A particle in a polyomino of 19 squares

· · A B C ·
· D E F G H
I J K L M ·
N O P Q R ·
· · S · · ·

A to S are unit squares. Bound the lowest eigenvalue λ of the continuum −∇² in the lettered region, with ψ = 0 on its walls. How is the kinetic energy shared between the directions?

Bounds, including the ranges in percent, are rounded outwards (lower ones down, upper ones up). Gaps and those ranges come from the printed bounds.

Enlarging the region lowers λ, so the enclosing 6×5 box gives λ ≥ π²(1/36 + 1/25) ≥ 0.6689. Rounding it into a disc of the same area 19 also lowers it (Faber–Krahn), so λ ≥ 2.4048²π/19 ≥ 0.9562. Along a wall-to-wall chord of length ℓ, the kinetic energy is at least π²/ℓ² per unit probability. Summed over the axis-parallel chords through a point, 1/ℓ² is 1/25 + 1/25 = 2/25 in E, K and P; 1/25 + 1/16 = 41/400 in F, G, L, M, Q and R; 1/25 + 1/9 = 34/225 in A, D, J and O; 1/16 + 1/9 = 25/144 in B and C; 1/25 + 1/4 = 29/100 in I and N; 1/25 + 1 = 26/25 in H and S. So λ ≥ 2π²/25 ≥ 0.7895.

The inscribed 3×4 rectangle ABCEFGKLMPQR gives λ ≤ 25π²/144 ≤ 1.714. A better trial state mixes the normalized ground states of three rectangles, each extended by zero: u₁ on ABCEFGKLMPQR (3×4, level 1.714), u₂ on DEFGJKLMOPQR (4×3, level 1.714) and u₃ on IJKLMNOPQR (5×2, level 2.863). Where they overlap, (∫uᵢuⱼ, ∫∇uᵢ·∇uⱼ) is (0.794, 0.980) for u₁u₂; (0.439, 0.445) for u₁u₃; (0.753, 1.13) for u₂u₃. These are rounded to the safe side, and ψ = 10u₁ + 9u₂ + 2u₃ has ∫ψ² ≥ 372.588 and ∫|∇ψ|² ≤ 556.566, so λ ≤ 1.494.

Hersch's method gives each shared edge its own number p, and adds p∫ψ² over that edge to the energy on one side and −p∫ψ² on the other, which changes nothing in total. Each square then separates into intervals with these Robin coefficients at their ends (∞ at walls), and λ is at least the lowest square's level. The table gives each interval's two coefficients and its ground state, with rounded constants and coordinates measured within the square, and adds up the exact levels, each rounded down.

square | x ends: ground state | y ends: ground state | level ≥
A | (∞, −0.17): sin(1.45x) | (−1.29, ∞): sinh(0.960(1−y)) | 2.115 − 0.923 = 1.192
B | (0.17, 0.56): cos(0.811x − 0.21) | (−0.82, ∞): sin(0.722(1−y)) | 0.657 + 0.520 = 1.177
C | (−0.56, ∞): sin(1.10(1−x)) | (−1.01, ∞): sinh(0.173(1−y)) | 1.209 − 0.031 = 1.178
D | (∞, −0.97): sin(0.299x) | (−0.6, ∞): sin(1.05(1−y)) | 0.089 + 1.108 = 1.197
E | (0.97, −0.1): cos(0.770x − 0.90) | (−0.21, 1.29): sin(0.767(1−y) + 0.54) | 0.593 + 0.588 = 1.181
F | (0.1, 0.65): cos(0.804x − 0.12) | (−0.08, 0.82): cos(0.733y + 0.11) | 0.646 + 0.536 = 1.182
G | (−0.65, 2.96): sin(0.465(1−x) + 0.16) | (0.18, 1.01): cos(0.981y − 0.18) | 0.216 + 0.962 = 1.178
H | (−2.96, ∞): sinh(2.94(1−x)) | (∞, ∞): sin(πy) | −8.665 + 9.869 = 1.204
I | (∞, −1.67): sinh(1.52x) | (0.57, ∞): sin(1.87(1−y)) | −2.300 + 3.486 = 1.186
J | (1.67, −0.52): sin(0.450x + 0.26) | (0.47, 0.6): cos(0.989y − 0.44) | 0.202 + 0.978 = 1.180
K | (0.52, 0.02): cos(0.681x − 0.65) | (0.58, 0.21): cos(0.845y − 0.60) | 0.464 + 0.714 = 1.178
L | (−0.02, 0.71): cos(0.739x + 0.027) | (0.67, 0.08): cos(0.798y − 0.70) | 0.545 + 0.637 = 1.182
M | (−0.71, ∞): sin(0.906(1−x)) | (0.78, −0.18): cos(0.618y − 0.90) | 0.821 + 0.381 = 1.202
N | (∞, −1): x | (∞, −0.57): sin(1.09y) | 1.184
O | (1, −0.63): sinh(0.481x + 0.52) | (∞, −0.47): sin(1.20y) | −0.232 + 1.431 = 1.199
P | (0.63, 0.28): cos(0.907x − 0.61) | (2.96, −0.58): sin(0.605y + 0.20) | 0.822 + 0.365 = 1.187
Q | (−0.28, 0.81): sin(0.507(1−x) + 0.56) | (∞, −0.67): sin(0.963y) | 0.256 + 0.927 = 1.183
R | (−0.81, ∞): sin(0.741(1−x)) | (∞, −0.78): sin(0.795y) | 0.548 + 0.631 = 1.179
S | (∞, ∞): sin(πx) | (∞, −2.96): sinh(2.94y) | 9.869 − 8.665 = 1.204

Hence λ ≥ 1.177, set by B. Subdividing tightens this. Each row below uses the optimal p on its grid for the lower bound, and Rayleigh–Ritz with piecewise biquadratic functions for the upper one. Graded parts grow as 1:3:5:… from both ends.

parts per side | numbers p | functions | lower | upper | gap/upper | time
1 | 27 | 55 | 1.183 | 1.259 | 6.0% | 10 ms
2 equal | 130 | 261 | 1.209 | 1.251 | 3.4% | 20 ms
4 equal | 564 | 1129 | 1.227 | 1.248 | 1.7% | 70 ms
8 equal | 2344 | 4689 | 1.2373 | 1.2461 | 0.71% | 0.2 s
8 graded | 2344 | 4689 | 1.2409 | 1.2454 | 0.36% | 0.2 s
16 graded | 9552 | 19105 | 1.2439 | 1.2453 | 0.11% | 1.4 s

The certificate's 1.177 closes 76% of the gap between Faber–Krahn's 0.9562 and the upper bound 1.2453.

Let T be the ground state's kinetic energy along the x axis. Multiplying that term by t is the same as dividing lengths along the axis by √t, and the new level is at most 1.2453 + (t − 1)T.

t | lower | upper | hence
0.25 | 0.7764 | 0.7776 | T ≤ 0.626
0.64 | 1.0345 | 1.0363 | T ≤ 0.586
0.81 | 1.1352 | 1.1372 | T ≤ 0.580
1.21 | 1.3580 | 1.3605 | T ≥ 0.536
1.44 | 1.4800 | 1.4827 | T ≥ 0.533
4 | 2.7073 | 2.7122 | T ≥ 0.487

With 1.2439 ≤ λ ≤ 1.2453, T is 43% to 47% of λ along x (the best trial state has 44.8%).